Weighted clusters for the transverse-field Ising ferromagnet on the trillium lattice, h = 4

Spins 1/2 with Pauli matrices X, Y, Z sit on the infinite trillium lattice (a chiral cubic net with three triangles at each site). Its 3D cell has four sites (A1 to A4), and A2(0,0,−1) is A2 shifted by (0,0,−1) cells. Each cell's twelve bonds are equivalent, with J = −1: A1–A2, A1–A2(0,0,−1), A1–A3, A1–A3(0,1,0), A1–A4, A1–A4(1,0,0), A2–A3, A2–A3(1,0,0), A2–A4(1,0,1), A2–A4(1,−1,1), A3–A4(0,−1,0), A3–A4(0,−1,1).
H = Σ J ZᵢZⱼ − h Σ Xᵢ counts each bond once, with h = 4. Bound the ground-state energy per site, e.

Bounds are rounded outwards (lower ones down, upper ones up). Unless stated otherwise, gaps and percentages come from the printed numbers.

Let z be the mean of ⟨ZZ⟩ over the bonds and x that of ⟨X⟩ over the sites. Then e = −3z − 4x. A site's X term anticommutes with its half of its bonds, of norm 3. Their squares add, so e ≥ −√(4² + 3²) ≥ −5.0000.

Any state bounds e from above. These repeat a unit along the given cell vectors, perhaps with commuting or disjoint gates on top, so that interval arithmetic can evaluate them on the infinite lattice.
optimized unit | repeated by | e ≤
four unentangled spins | (1,0,0) (0,1,0) (0,0,1) | −4.3333
four spins with 12 commuting gates exp(−iθSᶻSᶻ), one a bond, in local axes | (1,0,0) (0,1,0) (0,0,1) | −4.3650
one 16-site cluster | (1,1,−1) (1,0,1) (1,−1,−1) | −4.3507
one 16-site cluster joined by four 4-site gates | (1,0,1) (1,0,−1) (0,2,0) | −4.3616

For Anderson's cluster bound, spread one cell's total couplings, −12 for z and −16 for x, over the matching terms in a cluster, to make an operator W. Averaged over its symmetry copies, ⟨W⟩ = 4e in the ground state, so e ≥ λ/4 for its lowest eigenvalue λ. The weights can be tuned, and other terms added with weights that cancel over equivalent places, since neither changes that average. These are six of 50 clusters tried with tuned weights, each the best trade-off of bound and simplicity in its size range, except IV, picked as a weaker contrast:
I, A1 with four of its six neighbours: A1, A2(0,0,−1), A4(1,0,0), A2, A3
II, A1 with its six neighbours: A1, A2, A3, A4, A2(0,0,−1), A3(0,1,0), A4(1,0,0)
III, a bond with seven of its nine neighbours: A1, A2, A3, A4(1,0,0), A4(1,0,1), A1(0,0,1), A2(0,0,−1), A4, A4(1,−1,1)
IV, a triangle with six of its twelve neighbours: A1, A2, A3, A4, A4(1,0,0), A4(0,−1,0), A4(1,0,1), A4(0,−1,1), A4(1,−1,1)
V, a triangle with eight of its twelve neighbours: A1, A2, A3, A1(0,−1,0), A3(0,1,0), A4, A4(0,−1,0), A2(−1,0,0), A2(0,0,−1), A4(1,0,0), A4(0,−1,1)
VI, A1 with its six neighbours and six further sites: A1, A2, A3, A4, A2(0,0,−1), A3(0,1,0), A4(1,0,0), A2(0,1,0), A3(0,0,−1), A4(0,−1,0), A2(−1,0,−1), A3(1,1,0), A4(1,0,1)

The table has certified lower bounds on e, with the number of free weights in brackets. The gap is from a row's best bound to the best trial state's energy, relative to that energy's magnitude, 4.3650.
cluster | sites | bonds | equal weights | tuned weights | added pair terms | added three-site terms | gap | seconds
I | 5 | 6 | −4.6376 | −4.5423 (4) | −4.5422 (8) | −4.5422 (12) | 4.1% | <0.1
II | 7 | 9 | −4.6168 | −4.4607 (2) | −4.4602 (4) | −4.4601 (6) | 2.2% | 0.1
III | 9 | 11 | −4.6370 | −4.4474 (9) | −4.4276 (40) | −4.4243 (141) | 1.4% | 26
IV | 9 | 9 | −4.7121 | −4.4617 (2) | −4.4581 (7) | −4.4581 (9) | 2.1% | 0.3
V | 11 | 15 | −4.5931 | −4.4191 (12) | −4.3993 (65) | not run | 0.79% | 27
VI | 13 | 21 | −4.4846 | −4.4204 (5) | −4.3984 (23) | not run | 0.77% | 24
On VI, tuned weights close 54% of the gap from −4.4846 and added pair terms 18%.

Number the sites of V from 1 to 11. Each row's terms share its weight evenly.
for | terms | equal weight | mean in a ground state of that W | tuned weight
z | 1–2, 2–3 | −1.6 | 0.523 | −2
z | 1–3 | −0.8 | 0.607 | −2.4
z | 1–5, 3–4 | −1.6 | 0.489 | −1.9
z | 1–6, 3–7 | −1.6 | 0.489 | −1.9
z | 1–9, 3–8 | −1.6 | 0.489 | −1.9
z | 1–10, 3–11 | −1.6 | 0.489 | −1.9
z | 4–7, 5–6 | −1.6 | 0.429 | 0
z | 8–11, 9–10 | −1.6 | 0.429 | 0
x | 1, 3 | −32/11 | 0.589 | −10.6
x | 2 | −16/11 | 0.797 | −1.2
x | 4, 5 | −32/11 | 0.832 | −1
x | 6, 7 | −32/11 | 0.832 | −1
x | 8, 9 | −32/11 | 0.832 | −1
x | 10, 11 | −32/11 | 0.832 | −1.2
Equal weights let x be 0.589 on site 1 but 0.832 on the equivalent site 10. Tuning gives these two terms the weights −5.3 and −0.60, and both means become 0.763 in a mixture of the tuned W's lowest states. With these rounded weights, interval Cholesky factorization proves W ≥ −17.6793, so e ≥ −4.4199. The table's −4.4191 comes from a separate certificate, with the weights tuned to seven decimals.

That optimum still tells apart operators that the lattice makes equivalent. Added terms equalize the sets (a), (b) and (c) in turn, each the best of up to four tried, using 16 of the 53 further free weights.
set | added terms | mean just before its turn | weight
(a) | Y₁Y₇, Y₃Y₆ | −0.016 | 0.2
(a) | Y₁Y₈, Y₃Y₉ | −0.016 | 0.3
(a) | Y₂Y₅, Y₂Y₄ | −0.052 | −0.1
(a) | Y₂Y₁₀, Y₂Y₁₁ | −0.052 | 0
(a) | Y₄Y₉, Y₅Y₈ | −0.046 | −0.1
(a) | Y₄Y₁₁, Y₅Y₁₀ | −0.083 | −0.1
(a) | Y₆Y₈, Y₇Y₉ | −0.046 | −0.1
(a) | Y₇Y₈, Y₆Y₉ | −0.083 | −0.1
(b) | Z₁Z₁₁, Z₃Z₁₀ | 0.414 | −0.5
(b) | Z₂Z₆, Z₂Z₇ | 0.449 | 0.1
(b) | Z₄Z₈, Z₅Z₉ | 0.470 | 0.4
(c) | Y₁Y₂, Y₂Y₃ | −0.085 | 0.8
(c) | Y₁Y₃ | −0.097 | −1.3
(c) | Y₁Y₅, Y₃Y₄ | −0.091 | −0.9
(c) | Y₁Y₆, Y₃Y₇ | −0.087 | −0.3
(c) | Y₁Y₉, Y₃Y₈ | −0.086 | 0.1
(c) | Y₁Y₁₀, Y₃Y₁₁ | −0.085 | 0.6
(c) | Y₄Y₇, Y₅Y₆ | −0.070 | 0.6
(c) | Y₈Y₁₁, Y₉Y₁₀ | −0.071 | 0.4
The 14 earlier weights are now −0.4, −4.4, −3.6, −2.6, −1.9, −1, 1.3, 0.6, −13.6, −0.1, −0.9, −0.5, −0.4, −0.5. With this rounding, W ≥ −17.6297, so e ≥ −4.4075, a gain of 0.0124. With unrounded weights, the three steps bring 27%, 31% and 41% of the gain (99% in all, owing to rounding). The table's −4.3993 comes from a separate certificate, with all 65 free weights tuned to seven decimals.

The best lower bound is the table's entry for VI with added pair terms, whose certificate isn't printed. So −4.3984 ≤ e ≤ −4.3650, which is 0.0317 to 0.0651 below the unentangled state's −4.3333. Quantum Monte Carlo on 864 sites at temperature 1/10 gives an uncertified −4.3687 ± 0.0013, 89% of the way from the lower bound to the upper.
uncertified mean | optimum of cluster VI | best trial state | difference × coefficient in e
z | 0.4629 | 0.5217 | −0.1764
x | 0.7524 | 0.7000 | 0.2096
The last column adds up to 0.0332, which differs from cluster VI's gap of 0.0334 owing to rounding.

Retuning cluster V, without added terms, at other values of h gives these bounds, beside its uncertified means:
h | e ≥ | z | x
1 | −3.0836 | 0.97 | 0.17
2 | −3.3366 | 0.89 | 0.34
3 | −3.7703 | 0.72 | 0.53
5 | −5.2616 | 0.25 | 0.90
6 | −6.1899 | 0.17 | 0.95
8 | −8.1243 | 0.10 | 0.98
Used as a trial state at another h, the original ground state has energy e + (−x)(h − 4), which can't be below that row's bound. Since e ≤ −4.3650, h = 5 gives x ≤ (−5.2616 + 4.3650)/(−1) ≤ 0.897 and h = 3 gives x ≥ (−3.7703 + 4.3650)/1 ≥ 0.594.